The monomer–dimer gas on the square lattice with axial second neighbours

The infinite square lattice with axial second neighbours has a site at each integer (r₁,r₂). Sites that differ by (1,0) or (0,1) share a bond of type 1, and those that differ by (2,0) share a bond of type 2. Dimers cover bonds, no two sharing a site, with activity z on type 1 and 2z on type 2, where z = 1. Bound the pressure p = lim (ln Z)/N per site.

Bounds are rounded outwards (lower ones down, upper ones up). Gaps and percentages come from the printed numbers.

By Heilmann–Lieb the matching polynomial's roots are real, with squares x ≤ 4×7 = 28, as a path continues along bonds of total weight at most 7. So p is the mean of g(x) = ½ ln(1 + x), whose derivatives alternate in sign. By Godsil, ⟨xᵏ⟩ counts closed walks of length 2k on the tree of self-avoiding paths, each outward step weighted by its activity over z.

From any site, the paths of 1, 2, … steps weigh 8, 52, 328, 2004, 12144, and the closed walks of 2, 4, … steps 8, 8² + 4×7 + 2×2×6 = 116, 8³ + 2×8×52 + 4×7² + 2×2×6² + 328 = 2012, then 38084 and 759128.
With one ring of 3 bonds per cell, of total weight 2, the mean first departs from that on the tree of all non-reversing paths at k = 3: 2024 − 6×2 = 2012.

For k = 0, 1, …, the moments mₖ = ⟨xᵏ⟩ begin 1, 8, 116, 2012, 38084, 759128, 15656840, 330808612. The means of (28 − x)xᵏ begin 20, 108, 1236, 18252, 307224, 5598744.

A Gauss, Radau or Lobatto rule replaces the spectrum by a few weighted nodes with the same moments up to order K, fixing none, one or both ends of x's range as nodes. The others are the roots of a polynomial that is orthogonal under the weight which vanishes at those ends. The rule integrates a Hermite interpolant of g, whose remainder has one sign, so rules with a node at 0 give lower bounds and the others upper bounds.
K = 1: Lobatto gives (5/7) g(0) + (2/7) g(28), so p ≥ 0.481.
   Gauss gives g(8), so p ≤ 1.099.
K = 2: Radau gives (13/29) g(0) + (16/29) g(29/2), so p ≥ 0.756.
   Radau gives (100/113) g(27/5) + (13/113) g(28) ≈ 0.8214 + 0.1937, so p ≤ 1.016.
K = 3: Lobatto gives (272/721) g(0) + 0.5700 g(103/9) + (55/1043) g(28) ≈ 0 + 0.7186 + 0.0888, so p ≥ 0.807.
   Gauss, from the roots of 13x² − 271x + 660, gives 0.65926 g(2.8158) + 0.3407 g(18.03) ≈ 0.4414 + 0.5019, so p ≤ 0.944.
K = 4: Radau, from the roots of x² − 27x + 140, gives (2/7) g(0) + (44/91) g(7) + (3/13) g(20) ≈ 0 + 0.503 + 0.351, so p ≥ 0.854.
   Radau, from the roots of 34x² − 603x + 1155, gives 0.58835 g(2.184) + 0.38648 g(15.55) + 0.025167 g(28) ≈ 0.3407 + 0.5423 + 0.0424, so p ≤ 0.926.
K = 5: Lobatto, from the roots of 56x² − 1341x + 5883, gives 0.2553 g(0) + 0.45614 g(5.7842) + 0.2764 g(18.16) + 0.01220 g(28) ≈ 0 + 0.4367 + 0.4081 + 0.0205, so p ≥ 0.865.
   Gauss, from the roots of 40x³ − 1327x² + 10749x − 12540, gives 0.47342 g(1.3976) + 0.36022 g(10.584) + 0.16636 g(21.193) ≈ 0.20700 + 0.44120 + 0.25784, so p ≤ 0.907.
K = 6: Radau, from the roots of 1045x³ − 41012x² + 452109x − 1215785, gives 0.2087 g(0) + 0.3884 g(3.981) + 0.2768 g(13.31) + 0.1261 g(21.95) ≈ 0 + 0.3118 + 0.3683 + 0.1976, so p ≥ 0.877.
   Radau, from the roots of 578160x³ − 17454856x² + 124761987x − 122633445, gives 0.4339 g(1.166) + 0.3549 g(9.160) + 0.2053 g(19.86) + 0.005870 g(28) ≈ 0.168 + 0.411 + 0.312 + 0.010, so p ≤ 0.901.

Gaps are relative to the last row's midpoint, p ≈ 0.888, and K = 9 is skipped.
K | p ≥ | p ≤ | gap/p
6 | 0.877 | 0.901 | 2.7%
7 | 0.880 | 0.895 | 1.7%
8 | 0.8847 | 0.8929 | 0.92%
10 | 0.8871 | 0.8902 | 0.35%
11 | 0.8875 | 0.8894 | 0.21%
These rules and 11 exact moments took 1 s. The Mayer series begins 4 − 29 + 1006/3 − 9521/2 ≈ −4450, with growing terms. At K = 8, knowing only x ≤ 56 gives p ≤ 0.8939, and having no ceiling p ≤ 0.8946, which multiply the gap by 1.1 and 1.2.

The covered share of the sites is ρ = ⟨zx/(1 + zx)⟩. Its derivatives in x alternate too, and the rules without the top node are Padé approximants. These are the first few.
ρ ≤ 8z/(1 + 8z) ≤ 0.8889
ρ ≥ 16z/(2 + 29z) ≥ 0.5161
ρ ≤ (104z + 660z²)/(13 + 271z + 660z²) ≤ 0.8094
ρ ≥ (8z + 100z²)/(1 + 27z + 140z²) ≥ 0.6428
ρ ≤ (320z + 5976z² + 12540z³)/(40 + 1327z + 10749z² + 12540z³) ≤ 0.7640
K = 11 gives 0.7162 ≤ ρ ≤ 0.7252. The Bethe approximation, which ignores rings, gives p ≈ 0.8895, and that lies 0.011% of p above the upper bound.